Stretching zero-point energy of FTeCl

Consider the 2 bonds of FTeCl, leaving out all other motion: 1 is Te–F (1.918 Å, a = 1.75 Å⁻¹); 2 is Te–Cl (2.336 Å, a = 1.46 Å⁻¹). With Δrᵢ a bond's extension and aᵢ its Morse parameter, let xᵢ = aᵢΔrᵢ ∈ ℝ, pᵢ = −i∂/∂xᵢ and yᵢ = 1 − exp(−xᵢ). Wilson's kinetic matrix and B3LYP/def2-TZVPP force constants, rounded and without couplings under 0.4%, give symmetric matrices g and f. In cm⁻¹, H = p·gp + y·fy, with

p·gp = 3.11p₁² + 1.3p₂² − 0.086p₁p₂,
y·fy = 29600y₁² + 26600y₂² + 3100y₁y₂.

Bound its lowest eigenvalue E. All claims are about this model, not about experiment.

Bounds, including any figure marked "at least" or "at most", are rounded outwards (lower ones down, upper ones up); within lower bounds, ε and d·η/2 are rounded up, and the bonds' energies down, while the full N is shrunk slightly. The percentages below come from the printed numbers.

Uncoupled, each bond would be a Morse oscillator with energy √(gᵢᵢfᵢᵢ) − gᵢᵢ/4, in all 302.6298 + 185.6320 = 488.2618. Since |2gᵢⱼpᵢpⱼ| ≤ ε(gᵢᵢpᵢ² + gⱼⱼpⱼ²) for ε = |gᵢⱼ|/√(gᵢᵢgⱼⱼ), and likewise for f, paying for the cross terms leaves the shares (0.978, 0.978) of the gᵢᵢ and (0.944, 0.944) of the fᵢᵢ. So E ≥ 290.76 + 178.35 = 469.11, and with one quantum in bond 2 the next level is at least 823.92.

Completing a square with any vector field F(x) gives p·gp ≥ div F − F·g⁻¹F. Take F = N(y − η) for a matrix N with diagonal d, so that div F = Σdᵢ(1 − yᵢ), and put η = f⁻¹d/2. What remains is a quadratic form, and

E ≥ tr N − d·η/2 whenever f − Nᵀg⁻¹N ⪰ 0.

For N = diag(299.1, 181.8) that matrix has the pivots 821, 15.4, and E ≥ 480.9 − 1.02. The choice N = √(gf) makes the matrix vanish. Its trace is half the sum of the harmonic frequencies 371.3, 606.8, which before their rounding is at least 489.02562. It has d = (303.28, 185.75) and η = (0.00496, 0.00320), whose unrounded values give d·η/2 ≤ 1.04886. A rounded version that passes the test exactly is N = [303.27, 7.52; 1.52, 185.74], which gives 487.961.

From above, take the product of exp(−bᵢ(1 − mᵢ)xᵢ + bᵢyᵢ), with b = (97.56, 143) and means ⟨y⟩ = m = (0.00496, 0.00321). Its energy is 243.605 (kinetic) + 243.658 (variances) + 1.052 (m·fm). Ritz's method multiplies it by polynomials in y. Each distance below is to the best opposite bound, 487.977241 or 487.977242, relative to the anharmonic correction 1.04886.

method | bound | distance | time
N diagonal | ≥ 479.88 | 772% | 20 ms
N full (4 entries) | ≥ 487.97676 | 0.046% | 2 ms
degree 0 (1 function) | ≤ 488.32 | 33% | 10 ms
degree 2 (6 functions) | ≤ 487.9786 | 0.13% | 10 ms
degree 4 (15 functions) | ≤ 487.977246 | 0.00048% | 10 ms
degree 6 (28 functions) | ≤ 487.977242 | 9.5×10⁻⁵% | 10 ms

Temple's inequality, with the variance 1.307×10⁻⁵ at degree 6 and the next level's bound 823.92, gives E ≥ 487.977241. That beats the full N. So 487.977241 ≤ E ≤ 487.977242 for FTeCl, and the uncoupled value is too high by at least 0.28.

Relative to the diagonal, bonds 1 and 2 are coupled by −0.021 in g and 0.055 in f, and their y's have correlation −0.037 in the Ritz state. Ignoring it costs at most 8.1 from below (N diagonal) and at most 0.35 from above (a product).

Gaps and ratios use the printed bounds unless stated. Intermediate decimals and uncertified values are each rounded from full precision. The final lower bound is from Temple's inequality. The rounded N that is printed proves less.